Partition function of an Ising antiferromagnet on a 3×5 cylinder

Spins σ = ±1 on sites a to o have H = −ΣJσσ′ over 27 bonds.
J = −1: ab, af, bc, bg, cd, ch, de, di, dn, ej, eo, gl, hi, hm, jo, kl, no
J = −2: ak, bl, cm, fg, fk, gh, ij, in, lm, mn
Bound ln Z at kT = 3.

Bounds are rounded outwards (lower ones down, upper ones up), and the gaps between them come from the printed numbers.

As a trial state, keep only the tree ak, bl, cd, cm, de, fg, fk, gh, ij, in, kl, lm, mn, no. Correlations multiply along it, with t₁ = tanh(1/3) = 0.3215 and t₂ = tanh(2/3) = 0.5828, so the other bonds' J⟨σσ⟩ are: ab via kl, t₁t₂²; af via k, −t₂²; bc via lm, t₂³; bg via lkf, −t₁t₂³; ch via mlkfg, −t₁t₂⁵; di via cmn, −t₁t₂³; dn via cm, t₁t₂²; ej via dcmni, −t₁²t₂⁴; eo via dcmn, t₁³t₂²; gl via fk, t₁t₂²; hi via gfklmn, t₁t₂⁶; hm via gfkl, t₁t₂⁴; jo via in, t₁t₂². Gibbs–Bogoliubov adds (−t₂² + 4t₁t₂² + t₂³ − 2t₁t₂³ + t₁³t₂² + t₁t₂⁴ − t₁²t₂⁴ − t₁t₂⁵ + t₁t₂⁶)/T to 15 ln 2 + 10 ln cosh(2/3) + 4 ln cosh(1/3), so ln Z ≥ 12.755. Retuning the tree's correlations gives 12.813, with kl moving most, to −0.48.

If a random tree contains each bond with probability ρ, then H is the mean of tree models with couplings J/ρ, and convexity bounds ln Z from above. With the two trees
ab, af, bc, bg, cm, de, di, dn, ej, hm, jo, kl, lm, mn
ak, bl, cd, ch, eo, fg, fk, gh, gl, hi, ij, in, lm, no
equally likely, ln Z ≤ 15 ln 2 + (19/2) ln cosh(2/3) + (9/2) ln cosh(4/3) ≤ 15.552. Weighting all spanning trees by Π|J| makes ρ = |J| times the effective resistance: it runs from about 0.34 on gl to about 0.72 on ij. The unrounded values give 15.360.

Any n sites can hold Σρ ≤ n − 1, and within that limit the best ρ evens out |J|/ρ. Taking the densest part each time, and then contracting it, gives the bonds among a, b, c, f, g, h, k, l, m, with Σ|J| = 22 for eight tree bonds; then cd, di, dn, hi, in, mn, with Σ|J| = 8 for three tree bonds; then the rest, with Σ|J| = 7 for three tree bonds. So ln Z ≤ 15 ln 2 + 8 ln cosh(11/12) + 3 ln cosh(8/9) + 3 ln cosh(7/9) ≤ 15.257, whatever the signs.

Splitting Z by the relative signs of some spins merges them into one, which feels the sum of their fields. Each line bounds one branch's ln Z with its own best ρ, after any constant ΣJσσ′/T among the merged spins.
a = f: field −b − 2g − 4k; −1/3 + 14 ln 2 + ln cosh(4/3) + 6 ln cosh(17/18) + 3 ln cosh(8/9) + 3 ln cosh(7/9) ≤ 14.3151
a = −f: field −b + 2g; 1/3 + 14 ln 2 + 9 ln cosh(8/9) + 3 ln cosh(7/9) + ln cosh(1/3) ≤ 14.0875
a = f = g: field −2b − 2h − 4k − l; −1 + 13 ln 2 + ln cosh(4/3) + 5 ln cosh(1) + 3 ln cosh(8/9) + 3 ln cosh(7/9) ≤ 12.772
a = f = −g: field 2h − 4k + l; 1/3 + 13 ln 2 + ln cosh(4/3) + 8 ln cosh(7/8) + 3 ln cosh(7/9) ≤ 13.617
a = −f = g: field −2b − 2h − l; 1 + 13 ln 2 + 5 ln cosh(14/15) + 3 ln cosh(8/9) + 3 ln cosh(7/9) + ln cosh(1/3) ≤ 13.870
a = −f = −g: field 2h + l; −1/3 + 13 ln 2 + 8 ln cosh(5/6) + 3 ln cosh(7/9) + ln cosh(1/3) ≤ 12.067
The table sums Z over these branches and those of further splits, giving each its own retuned tree for the lower bound. The spins are picked greedily for the upper bound, in an untimed search. Gaps are relative to ln Z − 15 ln 2, which by enumeration is 2.826.
spins merged | ln Z ≥ | ln Z ≤ | gap | time
af | 12.882 | 14.901 | 71% | 0.2 s
afg | 12.904 | 14.692 | 63% | 0.3 s
afgl | 12.950 | 14.490 | 54% | 0.6 s
afglc | 13.015 | 14.170 | 41% | 1 s
afglch | 13.036 | 14.004 | 34% | 2 s
afglchn | 13.107 | 13.738 | 22% | 3 s
afglchnd | 13.152 | 13.530 | 13% | 4 s

Of five rings of 3 bonds, all are frustrated; of twelve rings of 4 bonds, none is frustrated. Enumeration gives the levels −27 (×2), −25 (×4), −23 (×18), −21 (×56), … and ln Z = 13.223. Bethe's choice ρ = 1 gives 13.399. At other temperatures, without branching, ln Z is bounded as follows.
T | tree ≥ | exact | reweighted ≤
12 | 10.54 | 10.59 | 10.74
6 | 10.99 | 11.15 | 11.72
3/2 | 19.55 | 19.89 | 25.78
3/4 | 36.84 | 36.87 | 50.05